Extinction rate of a population with double branching, pair annihilation and triplet annihilation

Each site of an infinite chain is empty (0) or holds a particle (1). Strings of adjacent sites change as follows:
1 → 0 at rate 1
010 → 111 at rate 1
11 → 00 at rate 1
111 → 000 at rate 1.5
Bound the gap α above the empty state: the supremum of the rates at which the mean particle number decays exponentially from every finite start.

Bounds are rounded outwards (lower ones down, upper ones up). The percentage width comes from the printed bounds.

Let [w] count the occurrences of a pattern w, with * for any site, and let a prime denote the expected rate of change. Empty sites can be eliminated, as in [10] = [1] − [11]. Then
[1]′ = [1] − 6[11] − 2.5[111]
[11]′ = 2[1] − 7[11] + 2[1*1] − 5[111] − [1*11] − [11*1] − [1111]
[111]′ = [1] − 2[11] + 2[1*1] − 7.5[111] − 5[1111] − 2[11*11] − [11111]

Lower bounds. These equations need not close. It is enough to find a combination F, at least a multiple of the particle number, with F′ ≤ −γF in every finite configuration; then α ≥ γ.
- F = [1] has F′ = [1] − 6[11] − 2.5[111]. On the configurations 1, 11, 101, 111, 1001, 1011, 1101, 1111, −F′/F is −1.00, 2.00, −1.00, 3.83, −1.00, 1.00, 1.00, 4.75. In general −F′ + F = 6[11] + 2.5[111] ≥ 0, which does not show decay.
- F = 3[1] − 2[11] = [1] + 2[01] has F′ = −[1] − 4[11] − 4[1*1] + 2.5[111] + 2[1*11] + 2[11*1] + 2[1111]. On the configurations 1, 11, 101, 111, 1001, 1011, 1101, 1111, −F′/F is 0.33, 1.50, 1.00, 2.50, 0.33, 1.29, 1.29, 2.17. In general −F′ − 0.33F = 0.01[1] + 0.16[11] + 2.5[011] + 2[101] + 2[0011] + 2[0101] + 6[0111] ≥ 0, so α ≥ 0.33.
- F = 12[1] − 13[11] + 4[111] = 3[1] + 5[01] + 4[010] has F′ = −10[1] + 11[11] − 18[1*1] + 5[111] + 13[1*11] + 13[11*1] − 7[1111] − 8[11*11] − 4[11111]. On the configurations 1, 11, 101, 111, 1001, 1011, 1101, 1111, −F′/F is 0.83, 0.82, 1.58, 1.50, 0.83, 1.04, 1.04, 0.82. In general −F′ − 0.81F = 0.045[1] + 0.235[010] + 0.025[111] + 5[0101] + 5[1010] + 8[01010] + 9.5[01110] + 2.5[11111] ≥ 0, so α ≥ 0.81.

Upper bounds. Ending the process once its particles span more than 3 sites only speeds the decay. The shapes 1, 11, 101, 111 then have the generator G = [[−2,0,0,1], [2,−3,0,0], [2,0,−4,0], [2,2,1,−6.5]]. The vector f = (25, 26, 17, 22) has −Gf = (28, 28, 18, 24) ≤ 1.12f, so α ≤ 1.12. Widths 2, 4, 6, 9, 12 with f optimized give 2.00, 1.015, 0.9927, 0.98953, 0.989428 (the last in 4 s).

An F with F′ ≥ −γF likewise gives α ≤ γ. Linear programs over the patterns up to each length, verified in integers, give:
length | α ≥ | α ≤ | seconds
1 | fails (≈ −1.0) | 7.50 | 0.2
2 | 0.343 | 2.08 | 0.2
3 | 0.829 | 1.61 | 0.2
4 | 0.929 | 1.20 | 0.2
5 | 0.9872 | 1.046 | 0.3
6 | 0.98910 | 1.007 | 0.7
8 | 0.989410 | 0.9909 | 14

So 0.989410 ≤ α ≤ 0.989428, a width of 0.0018% of the upper bound. Of the lengths tried, 2 is the first to prove exponential extinction.